Sturmian bounds for He₂H₁₄¹⁷⁺ as an eclipsed heptagonal dumbbell

Nucleus 1 (charge 2) is at (0,0,0.36); nucleus 2 (charge 2) is at (0,0,−0.36); nuclei 3–9 (charge 1) are at height z = 0.72, 0.69 from the z axis, at azimuths 0°, 360/7°, …, 2160/7°; nuclei 10–16 (charge 1) are at height z = −0.72, 0.69 from the z axis, at azimuths 0°, 360/7°, …, 2160/7°. They are held fixed. An electron in ℝ³, at distances r₁, …, r₁₆ from them, has H = −½Δ − 2/r₁ − 2/r₂ − 1/r₃ − … − 1/r₁₆ in atomic units. We enclose its ground energy E.

Bounds are rounded outwards (lower ones down, upper ones up), and the ratios Mv/v up for E's lower bound and down for its upper one. Gaps and percentages of −E come from the printed bounds.

The point group D₇h makes the sites within {1,2} and {3–16} equivalent. The table gives the distances Rᵢⱼ, the potential of the other charges Zⱼ, and ⟨H⟩ (rounded up) in each nucleus's own 1s orbital. Distances, overlaps and matrices are shown rounded, but used unrounded.
site | to 1,2 | to 3–16 | Σ Zⱼ/Rᵢⱼ | 1s energy
1 | 0.72 | 0.778 (×7), 1.28 (×7) | 17.2 | −17.7
3 | 0.778, 1.28 | 0.599 (×2), 1.08 (×2), 1.35 (×2), 1.44, 1.56 (×2), 1.80 (×2), 1.97 (×2) | 14.9 | −11.4
Site 1 gives E ≤ −17.7, and merging all 18 units of charge gives E ≥ −162.

In the inner product of −½Δ + k²/2, k/rᵢ = Σₙ Pᵢₙ/n, where Pᵢₙ projects on the n² Sturmians of shell n about site i (hydrogen orbitals, all with exponent k). So H ≥ −k²/2 exactly when K = Σ ZᵢPᵢₙ/n is at most k (Birman–Schwinger). Past shell N, replacing 1/n by 1/(N+1) raises K and gives a lower bound on E, while replacing it by 0 gives an upper bound. As Σₙ Pᵢₙ = 1, either leaves a finite matrix.

For N = 1, K ≤ 9 + ½Σ ZᵢPᵢ₁, and that sum's nonzero eigenvalues are those of Mᵢⱼ = S(Rᵢⱼ)Zⱼ, with the overlap S(R) = (1+kR)e^(−kR). For a positive v, the top one lies between the least and greatest (Mv)ᵢ/vᵢ (Collatz–Wielandt). At k = 10.1, S(0.599) = 0.017, S(0.72) = 0.0057, S(0.778) = 0.0034 and the rest are under 0.0005. Here are M, with its columns summed over equivalent sites, and a v:
M | 1,2 | 3–16 | v | Mv/v
1 | 2.011 | 0.024 | 1 | 2.036
3 | 0.007 | 1.034 | 1 | 1.041
So K ≤ 9 + 2.036/2 ≤ 10.1, and E ≥ −51.005.
For the upper bound, K ≥ Σ ZᵢPᵢ₁. At k = 3.5, S(0.599) = 0.381, S(0.72) = 0.283, S(0.778) = 0.244, S(1.08) = 0.109, S(1.28) = 0.062, S(1.35) = 0.051, S(1.44) = 0.039, S(1.56) = 0.028, S(1.80) = 0.013 and S(1.97) = 0.0080. Here are M, with its columns summed over equivalent sites, and a v:
M | 1,2 | 3–16 | v | Mv/v
1 | 2.566 | 2.143 | 9 | 3.518
3 | 0.612 | 2.220 | 4 | 3.597
So K reaches 3.518 ≥ 3.5, and E ≤ −6.125.

More shells, with k tuned, give these bounds in interval arithmetic. Only functions invariant under D₇h are needed, as the ground state is positive.
N | functions | tail 18/(N+1) | lower | upper | gap/(−E) | time
1 | 2 | 9 | −50.1 | −6.2 | 228% | 20 ms
2 | 7 | 6 | −27.5 | −10.2 | 90% | 10 ms
3 | 16 | 9/2 | −21.2 | −13.8 | 39% | 10 ms
4 | 30 | 18/5 | −19.8 | −16.7 | 16% | 20 ms
6 | 77 | 18/7 | −19.30 | −18.98 | 1.7% | 20 ms
8 | 157 | 2 | −19.251 | −19.171 | 0.42% | 40 ms
12 | 457 | 18/13 | −19.232 | −19.209 | 0.12% | 0.2 s
16 | 1000 | 18/17 | −19.2274 | −19.2176 | 0.051% | 1.1 s
20 | 1862 | 6/7 | −19.2258 | −19.2206 | 0.027% | 5.0 s
From N = 12 to 20 the gap falls like N^−2.9. The upper bound passes site 1's −17.7 by N = 6. An uncertified Ritz calculation in 534 Gaussians gives −19.2229.

A cut only misprices the weight beyond it. Here, uncertified, are the N = 20 trial state's weights ⟨Pᵢₙ⟩ in percent, the Gaussians' ⟨1/rᵢ⟩ = −∂E/∂Zᵢ, and the same derivative of the N = 2 lower bound.
site | n=1 | 2 | 3 | 4 | 5 | 6 | n>6 | ⟨1/rᵢ⟩ | at N=2
1 | 30.3 | 33.5 | 21.9 | 11.3 | 2.4 | 0.1 | 0.5 | 2.12 | 4.67
3 | 1.6 | 8.6 | 23.1 | 31.3 | 21.7 | 8.8 | 4.9 | 1.02 | 2.33
So ⟨−½Δ⟩ ≈ −19.22 + 4×2.12 + 14×1.02 ≈ 3.5. Cutting only some sites from 12 shells to 2 drops the lower bound from −19.24 to −26.08 for {3–16} (36% of −E) and −19.47 for {1,2} (1.2%).

Taking one nucleus away, with the others fixed, releases its repulsion less the rise in E:
removed | N | new E | repulsion lost | net energy released
1 | 13 | [−16.020, −16.003] | [34.4680, 34.4681] | [31.245, 31.268]
3 | 7 | [−18.30, −18.16] | [14.9140, 14.9141] | [13.84, 14.00]
Losing nucleus 1 provably releases most among these.